Two-electron density-matrix bounds for CH₃BH with B–H1 at 1.7 Å, (7e, 8o)

The model geometry is Cs, with these bond lengths in Å: B–C 1.55; B–H1 1.20; C–H2, C–H3 1.10; C–H4 1.10. Angles: H4–C–B 116°, H2–C–B 109°, H1–B–C 127°. Dihedrals: H2–C–B–H1 57°, H4–C–B–H1 180°. From there B–H1 is set to 1.7 Å, the pieces moving rigidly. H is the Coulomb Hamiltonian of 7 electrons in the 8 natural orbitals of a ²A′ CASSCF/def2-SVP solution, with 4 inner orbitals (4 a′) kept full. This finite model is defined by its integrals in double precision, and its lower bounds say nothing about the continuum.

Orbitals (Cs labels; main atomic weights):
1 (a′): σ(C–H2, C–H3); H2/H3 1s 44%, C 2p 38%
2 (a″): σ(C–H2, C–H3); C 2p 55%, H2/H3 1s 41%
3 (a′): σ(B–H1); H1 1s 50%, B 2p 27%
4 (a′): on B; B 2p 66%, B 2s 24%
5 (a′): σ*(B–H1); H1 1s 44%, B 2p 42%
6 (a″): σ*(C–H2, C–H3); H2/H3 1s 56%, C 2p 34%
7 (a′): σ*(C–H2, C–H3); H2/H3 1s 50%, C 2s 23%
8 (a″): B 2p

The determinant Φ with occupations |22210000⟩ and unpaired spins up lies at −64.6988 hartree. E is H's lowest doublet eigenvalue, in millihartree (mEh) from there, and −E will be called the correlation energy. How closely does each positivity condition bound E, and what does it forbid?

Energy bounds are rounded outwards (lower ones down, upper ones up). The gaps and percentages that follow come from the printed numbers, and are rounded down where marked ≥.

⟨H⟩ is linear in the one- and two-electron density matrices (the moments), so its minimum under conditions that every state obeys is a lower bound, here certified in interval arithmetic. The minimizing moments are called the optimum. With annihilators a, occupations n = a†a and their total N, ⟨B†B⟩ ≥ 0 for any linear combination B of monomials aa (D), a†a† (Q) or a†a (G). For aaa (T1) or a†aa (T2), the three-electron terms cancel in ⟨B†B + BB†⟩ ≥ 0. With S_z = S = 1/2, the sum rules are ⟨X(N↑ − 4)⟩ = ⟨X(N↓ − 3)⟩ = ⟨XS₊⟩ = 0 for X = 1 or a†a. They fix 6 ↑↑, 12 ↑↓ and 3 ↓↓ electron pairs, and 6, 20 and 10 hole pairs. The 1,524 distinct moments fill blocks of these sizes.
operators | A′ | A″
D, Q, ΔS_z = 0 | 34 | 30
D, Q, ΔS_z = ±1 | 13 | 15
G, ΔS_z = 0 | 68 | 60
G, ΔS_z = ±1 | 34 | 30
T1, ΔS_z = ±1/2 | 110 | 114
T1, ΔS_z = ±3/2 | 25 | 31
T2, ΔS_z = ±1/2 | 370 | 366
T2, ΔS_z = ±3/2 | 110 | 114

H couples Φ by V = 133 mEh to a function with occupations |22012000⟩ that lies Δ = 893 above it, so those two alone reach about Δ/2 − √(V² + Δ²/4) = −19. Full CI (1,182 ²A′ functions) gives a state Ψ with the leading weights |22210000⟩ 0.944, |22012000⟩ 0.021, |11210110⟩ 0.0068, |22021000⟩ 0.0040, |20210200⟩ 0.0040, |02210020⟩ 0.0038 and occupations 1.982, 1.980, 1.934, 0.996, 0.057, 0.019, 0.019, 0.014. Ψ proves E ≤ −65.2806 and is numerically exact, so a lower bound's gap to that is its own slack. Among cheaper upper bounds, CISD (141 functions) gives −62.8, CISDT (495 functions) gives −63.28 and CISDTQ (922 functions) gives −65.246, with excitations counted by orbital occupations.

In the ladder, Pauli caps each spin orbital at one electron. An eigenvalue is the least value of a condition's mean square over B with coefficients of norm 1, and the last column has those below −10⁻⁵ of the next two conditions, at each optimum.
conditions | E ≥ | gap | gap over −E | seconds | eigenvalues
D | −2817 | 2751.7194 | 4215% | 2.3 | Q −2.5, G −8.9
D+Pauli | −2055 | 1989.7194 | 3048% | 1.7 | Q −1.0, G −4.5
DQ | −386 | 320.7194 | 491% | 1.6 | G −2.2, T1 −0.49
DG | −70.66 | 5.3794 | 8.2% | 2.3 | Q −0.012, T1 −0.012
DQG | −69.32 | 4.0394 | 6.2% | 2.3 | T1 −0.0059, T2 −0.011
DQG+T1 | −66.358 | 1.0774 | 1.7% | 4.0 | T2 −0.0037
DQG+T2 | −65.3494 | 0.0688 | 0.11% | 27 | T1 −0.00002
DQG+T1+T2 | −65.3432 | 0.0626 | 0.096% | 32 | –

D alone lets orbital 3 [σ(B–H1)] hold 3.47 electrons, and Pauli closes 28% of the D gap.

The D+Pauli optimum violates Q, for example on orbital 3 [σ(B–H1)]. For B = a†₃↑a†₃↓, B†B = (1−n₃↑)(1−n₃↓) = 1 − n₃↑ − n₃↓ + n₃↑n₃↓ has the mean 0.028 in Ψ, but −0.986 in that optimum. In all, Q closes 84% of the D+Pauli gap. Imposing this inequality alone gives E ≥ −1728, or 20% of the gain from Q.

The DQ optimum violates G, for example on orbitals 1 [σ(C–H2, C–H3)] and 8 [B 2p]. For B = a†₁↓a₈↑, B†B = (1−n₁↓)n₈↑ = n₈↑ − n₁↓n₈↑ has the rounded mean 0.000 in Ψ, but −0.546 in that optimum. In all, G closes 99% of the DQ gap. Imposing this inequality alone gains next to nothing. All of G on these 2 orbitals gives E ≥ −384, or 0.6% of the gain from G.

The DG optimum violates Q, for example on orbitals 1 [σ(C–H2, C–H3)] and 7 [σ*(C–H2, C–H3)]. Take B₁ = a†₇↑a†₇↓ and B₂ = a†₁↑a†₁↓.
rounded mean of | Ψ | DG
B₁†B₁ = (1−n₇↑)(1−n₇↓) = 1 − n₇↑ − n₇↓ + n₇↑n₇↓ | 0.9865 | 0.9881
B₂†B₂ = (1−n₁↑)(1−n₁↓) = 1 − n₁↑ − n₁↓ + n₁↑n₁↓ | 0.0048 | 0.0047
B₁†B₂ = a₇↓a₇↑a†₁↑a†₁↓ = a†₁↑a†₁↓a₇↓a₇↑ | −0.0629 | −0.0788
In the last column the cross term's size exceeds the Cauchy–Schwarz limit √(0.9881×0.0047) = 0.0681. For B = B₁ + 10B₂, ⟨B†B⟩ = 0.9881 + 100×0.0047 − 20×0.0788 = −0.1179, against 0.2085 in Ψ. In all, Q closes 25% of the DG gap. Imposing this 2×2 block alone gives E ≥ −70.61, or 3.7% of the gain from Q. All of Q on these 2 orbitals gives E ≥ −70.60, or 4.5% of that gain.

The DQG optimum violates T1, for example on orbitals 1 [σ(C–H2, C–H3)], 3 [σ(B–H1)] and 7 [σ*(C–H2, C–H3)]. For B = a₇↑a₃↓a₁↑ (braces are anticommutators), {B†, B} = n₁↑n₃↓n₇↑ + (1−n₁↑)(1−n₃↓)(1−n₇↑) = 1 − n₁↑ − n₃↓ − n₇↑ + n₁↑n₃↓ + n₁↑n₇↑ + n₃↓n₇↑ has the mean 0.0027 in Ψ, but −0.0014 in that optimum. In all, T1 closes 73% of the DQG gap. Imposing this inequality alone gains next to nothing. All of T1 on these 3 orbitals gains next to nothing.

The DQG optimum violates T2, for example on orbitals 4 [on B] and 5 [σ*(B–H1)]. Take B₁ = a†₄↓a₅↑a₄↑ and B₂ = a†₅↓a₅↑a₄↑.
rounded mean of | Ψ | DQG
{B₁†, B₁} = n₄↑(1−n₄↓)n₅↑ + (1−n₄↑)n₄↓(1−n₅↑) = n₄↓ − n₄↑n₄↓ + n₄↑n₅↑ − n₄↓n₅↑ | 0.0220 | 0.0208
{B₂†, B₂} = n₄↑n₅↑(1−n₅↓) + (1−n₄↑)(1−n₅↑)n₅↓ | 0.0044 | 0.0025
{B₁†, B₂} = −[n₄↑n₅↑ − (1−n₄↑)(1−n₅↑)]a†₅↓a₄↓ = (1 − n₄↑ − n₅↑)a†₅↓a₄↓ | −0.0094 | −0.0090
In the last column the cross term's size exceeds the Cauchy–Schwarz limit √(0.0208×0.0025) = 0.0072. For B = B₁ + 2B₂, ⟨B†B + BB†⟩ = 0.0208 + 4×0.0025 − 4×0.0090 = −0.0052, against 0.0020 in Ψ. In all, T2 closes 98% of the DQG gap. Imposing this 2×2 block alone gives E ≥ −69.29, or 0.8% of the gain from T2. All of T2 on these 2 orbitals gives E ≥ −69.29, or 0.8% of that gain.

The DQG+T1 optimum violates T2, for example on orbitals 2 [σ(C–H2, C–H3)], 6 [σ*(C–H2, C–H3)] and 8 [B 2p]. Take B₁ = a†₆↓a₈↑a₂↑ and B₂ = a†₈↓a₈↑a₂↑.
rounded mean of | Ψ | DQG+T1
{B₁†, B₁} = n₂↑(1−n₆↓)n₈↑ + (1−n₂↑)n₆↓(1−n₈↑) = n₆↓ − n₂↑n₆↓ + n₂↑n₈↑ − n₆↓n₈↑ | 0.01121 | 0.00993
{B₂†, B₂} = n₂↑n₈↑(1−n₈↓) + (1−n₂↑)(1−n₈↑)n₈↓ | 0.00084 | 0.00038
{B₁†, B₂} = −[n₂↑n₈↑ − (1−n₂↑)(1−n₈↑)]a†₈↓a₆↓ = (1 − n₂↑ − n₈↑)a†₈↓a₆↓ | 0.00262 | 0.00204
In the last column the cross term's size exceeds the Cauchy–Schwarz limit √(0.00993×0.00038) = 0.00194. For B = B₁ − 5B₂, ⟨B†B + BB†⟩ = 0.00993 + 25×0.00038 − 10×0.00204 = −0.00097, against 0.00601 in Ψ. In all, T2 closes 94% of the DQG+T1 gap. Imposing this 2×2 block alone gains next to nothing. All of T2 on these 3 orbitals gains next to nothing.

The optima's moments, here and above, are uncertified. In this selection, n with no arrow counts both spins, and S is an orbital's spin.
rounded mean of | Ψ | DQG+T1+T2 | DQG+T1 | DQG | DQ
n₁ | 1.982 | 1.982 | 1.981 | 1.979 | 1.086
n₂ | 1.980 | 1.979 | 1.979 | 1.977 | 1.070
n₃ | 1.934 | 1.934 | 1.933 | 1.930 | 1.019
n₄ | 0.996 | 0.996 | 0.995 | 0.994 | 0.839
n₅ | 0.057 | 0.057 | 0.058 | 0.058 | 0.633
n₆ | 0.019 | 0.019 | 0.020 | 0.022 | 0.667
n₇ | 0.019 | 0.019 | 0.019 | 0.020 | 0.788
n₈ | 0.014 | 0.014 | 0.015 | 0.020 | 0.897
a†₅↑a†₅↓a₃↓a₃↑ | −0.144 | −0.144 | −0.144 | −0.144 | −0.008
a†₆↑a†₆↓a₂↓a₂↑ | −0.064 | −0.064 | −0.066 | −0.071 | −0.022
a†₇↑a†₇↓a₁↓a₁↑ | −0.063 | −0.063 | −0.064 | −0.073 | −0.014
S₁·S₂ | −0.005 | −0.005 | −0.005 | −0.005 | 0.002
S₆·S₇ | −0.005 | −0.005 | −0.005 | −0.005 | −0.017

So −65.3432 ≤ E ≤ −65.2806. CISD provably holds at least 62.8/69.32 ≥ 90.5% of the correlation energy by DQG, and 62.8/65.3432 ≥ 96.1% by DQG+T1+T2.